The mixture A₃B₂ in a two-dimensional trap, with Coulomb forces

Three bosons A of mass 1 and two bosons B of mass 3 move in ℝ², each with p²/2m + ½mx² (ħ = ω = 1). A pair at distance r has V = 4/r for AA, V = 2/r for AB and V = 1/r for BB. E is the ground-state energy.

Bounds, including those on the pairs' levels, are rounded outwards (lower ones down, upper ones up). The gap and its percentage come from the printed numbers.

The total mass is 3 + 6 = 9. Post's identity makes H − 1 a sum of pair terms ½wp² + ½kr² + V, with k = mm′/9 and w = (m + m′)²/(9mm′). Bazley's projection certifies their levels.
pair | number | k | w | √(wk) | first order | level ≥
AA | 3 | 1/9 | 4/9 | 0.2222 | 0.2222 + 5.0133 | 2.0083
AB | 6 | 1/3 | 16/27 | 0.4444 | 0.4444 + 3.0700 | 2.0296
BB | 1 | 1 | 4/9 | 0.6667 | 0.6667 + 2.1708 | 2.0584
So E ≥ 1 + 3 × 2.0083 + 6 × 2.0296 + 2.0584 = 21.2609.

The internal kinetic energy of A₃ and B₂ can be reshared, since any normalized mix of pᵢ − P/N, pⱼ − P′/N′ and two species' relative momentum is conjugate to r, with P and P′ their total momenta. A share s from N bosons of total mass M gives like pairs w = 4s/M, and n unlike pairs √w = Σ√(s(N − 1)²/Mn) + √((M + M′)²/9MM′n). A gives 0.34 (was 1/3) to AA and 0.66 (was 2/3) to AB; B gives 0.35 (was 1/3) to AB and 0.65 (was 2/3) to BB (0.46 s to optimize).
pair | w, rounded down | √(wk) | first order | level ≥
AA | 0.34 × 4/3 ≥ 0.45333 | 0.2244 | 0.2244 + 4.9885 | 2.0102
AB | [√(0.66 × 2/9) + √(0.35 × 1/36) + √(1/12)]² ≥ 0.59328 | 0.4447 | 0.4447 + 3.0691 | 2.0298
BB | 0.65 × 2/3 ≥ 0.43333 | 0.6583 | 0.6583 + 2.1846 | 2.0517
Now E ≥ 1 + 3 × 2.0102 + 6 × 2.0298 + 2.0517 = 21.2611.

From above take exp(−½Σar²), with a = −0.054 for AA, 0.16 for AB and 0.38 for BB. A pair has ⟨r²⟩ = R and ⟨1/r⟩ = √(π/R), where R is its resistance in a network of conductances a. Modes within A have stiffness −3 × 0.054 + 2 × 0.16 = 0.158 and within B have stiffness 3 × 0.16 + 2 × 0.38 = 1.24. Energies are rounded up.
pair | R | (1/2)a(1/m + 1/m′) | (1/2)kR | ⟨V⟩ | all such pairs
AA | 2/0.158 ≈ 12.658 | −0.0540 | 0.7033 | 1.9928 | 7.9263
AB | (2/3)/0.158 + (1/2)/1.24 + 1/0.9600 ≈ 5.6643 | 0.1067 | 0.9441 | 1.4895 | 15.2418
BB | 2/1.24 ≈ 1.6129 | 0.1267 | 0.8065 | 1.3957 | 2.3289
With the centre of mass, E ≤ 26.4970.

So 21.2611 ≤ E ≤ 26.4970. The gap 5.2359 is 32% of the trial state's Σ|⟨V⟩| = 16.3, and resharing gained little. Gaussians of the unrounded widths overshoot the reshared levels by totals of 2.1114 for AA, 2.7370 for AB and 0.2849 for BB, leaving 0.1026 for the trial state's extra kinetic energy and rounding.

Scaling every V gives:
V for AB | A's share to AB | Post | reshared | upper
0.4/r | 0.64 | 10.024 | 10.024 | 10.908
8/r | 0.66 | 46.921 | 46.921 | 63.798